Testing twelve moments of four fermion modes

The c are fermion operators, and n = c†c. Does any state have these means?
  (a) ⟨n₁⟩ = 0.88, ⟨n₂⟩ = 0.24, ⟨n₃⟩ = 0.44, ⟨n₄⟩ = 0.44, ⟨n₁n₂⟩ = 0.16, ⟨n₁n₃⟩ = 0.36, ⟨n₃n₄⟩ = 0.04, ⟨c†₁c₄⟩ = 0.04, ⟨c†₂c₃⟩ = 0.2, ⟨n₁c†₂c₃⟩ = 0.24, ⟨n₃c†₁c₄⟩ = 0.12, ⟨c†₁c†₂c₄c₃⟩ = −0.08
  (b) ⟨n₁⟩ = 0.1, ⟨n₂⟩ = 0.5, ⟨n₃⟩ = 0.5, ⟨n₄⟩ = 0.9, ⟨n₁n₂⟩ = 0.05, ⟨n₁n₃⟩ = 0.05, ⟨n₃n₄⟩ = 0.45, ⟨c†₁c₄⟩ = −0.3, ⟨c†₂c₃⟩ = 0.5, ⟨n₁c†₂c₃⟩ = 0.05, ⟨n₃c†₁c₄⟩ = −0.15, ⟨c†₁c†₂c₄c₃⟩ = 0.15
  (c) ⟨n₁⟩ = 0.16, ⟨n₂⟩ = 0.68, ⟨n₃⟩ = 0.36, ⟨n₄⟩ = 0.7, ⟨n₁n₂⟩ = 0, ⟨n₁n₃⟩ = 0.16, ⟨n₃n₄⟩ = 0.16, ⟨c†₁c₄⟩ = −0.16, ⟨c†₂c₃⟩ = −0.32, ⟨n₁c†₂c₃⟩ = 0, ⟨n₃c†₁c₄⟩ = −0.26, ⟨c†₁c†₂c₄c₃⟩ = 0
  (d) ⟨n₁⟩ = 0.3, ⟨n₂⟩ = 0.7, ⟨n₃⟩ = 0.45, ⟨n₄⟩ = 0.55, ⟨n₁n₂⟩ = 0.05, ⟨n₁n₃⟩ = 0.2, ⟨n₃n₄⟩ = 0.05, ⟨c†₁c₄⟩ = −0.05, ⟨c†₂c₃⟩ = −0.05, ⟨n₁c†₂c₃⟩ = −0.1, ⟨n₃c†₁c₄⟩ = 0.1, ⟨c†₁c†₂c₄c₃⟩ = −0.05

(a) For A = x₁·c†₁c†₂ + x₂·c†₁c†₃ + x₃·c†₃c†₄ with real x, every state has ⟨A†A⟩ = xᵀMx ≥ 0 (the Q condition). Here Mᵢⱼ is the real part of ⟨Oᵢ†Oⱼ⟩, for the operators O in A. The given means are real, so the adjoint of each operator has the same mean:
  M₁₁ = 1 − ⟨n₁⟩ − ⟨n₂⟩ + ⟨n₁n₂⟩; M₁₂ = −⟨c†₂c₃⟩ + ⟨n₁c†₂c₃⟩; M₁₃ = ⟨c†₁c†₂c₄c₃⟩
  M₂₂ = 1 − ⟨n₁⟩ − ⟨n₃⟩ + ⟨n₁n₃⟩; M₂₃ = ⟨c†₁c₄⟩ − ⟨n₃c†₁c₄⟩
  M₃₃ = 1 − ⟨n₃⟩ − ⟨n₄⟩ + ⟨n₃n₄⟩
With the given numbers, M = [[0.04, 0.04, −0.08], [0.04, 0.04, −0.08], [−0.08, −0.08, 0.16]]. No principal 2 × 2 minor is negative. Completing squares,
  25xᵀMx = (x₁ + x₂ − 2x₃)².

No square has a negative coefficient, which proves nothing by itself. But the means are those of 2|1100⟩ + 3|1010⟩ + 3|1001⟩ + |0110⟩ + |0101⟩ − |0011⟩ (created in the order of the modes), of squared norm 25.

(b) With the given numbers, M = [[0.45, −0.45, 0.15], [−0.45, 0.45, −0.15], [0.15, −0.15, 0.05]]. Completing squares,
  20xᵀMx = (3x₁ − 3x₂ + x₃)².

The means pass, and are those of |1100⟩ + |1010⟩ + 3|0101⟩ + 3|0011⟩, of squared norm 20.

(c) With the given numbers, M = [[0.16, 0.32, 0], [0.32, 0.64, 0.1], [0, 0.1, 0.1]]. Completing squares,
  50xᵀMx = 8(x₁ + 2x₂)² + 5(x₂ + x₃)² − 5x₂².

The squared forms are independent, so a negative coefficient makes xᵀMx negative for some x, and no state has these means. For example, A = 2c†₁c†₂ − c†₁c†₃ + c†₃c†₄ demands 6 − 5⟨n₁⟩ − 4⟨n₂⟩ − 2⟨n₃⟩ − ⟨n₄⟩ − 2⟨c†₁c₄⟩ + 4⟨c†₂c₃⟩ + 4⟨n₁n₂⟩ + ⟨n₁n₃⟩ + ⟨n₃n₄⟩ − 4⟨n₁c†₂c₃⟩ + 2⟨n₃c†₁c₄⟩ + 4⟨c†₁c†₂c₄c₃⟩ ≥ 0, but 6 − 5·0.16 − 4·0.68 − 2·0.36 − 0.7 − 2·(−0.16) + 4·(−0.32) + 0.16 + 0.16 + 2·(−0.26) = −0.1.

(d) With the given numbers, M = [[0.05, −0.05, −0.05], [−0.05, 0.45, −0.15], [−0.05, −0.15, 0.05]]. Completing squares,
  20xᵀMx = (x₁ − x₂ − x₃)² + 2(2x₂ − x₃)² − 2x₃².

No state has these means: A = c†₁c†₂ + c†₁c†₃ + 2c†₃c†₄ demands 6 − 2⟨n₁⟩ − ⟨n₂⟩ − 5⟨n₃⟩ − 4⟨n₄⟩ + 4⟨c†₁c₄⟩ − 2⟨c†₂c₃⟩ + ⟨n₁n₂⟩ + ⟨n₁n₃⟩ + 4⟨n₃n₄⟩ + 2⟨n₁c†₂c₃⟩ − 4⟨n₃c†₁c₄⟩ + 4⟨c†₁c†₂c₄c₃⟩ ≥ 0, but 6 − 2·0.3 − 0.7 − 5·0.45 − 4·0.55 + 4·(−0.05) − 2·(−0.05) + 0.05 + 0.2 + 4·0.05 + 2·(−0.1) − 4·0.1 + 4·(−0.05) = −0.2.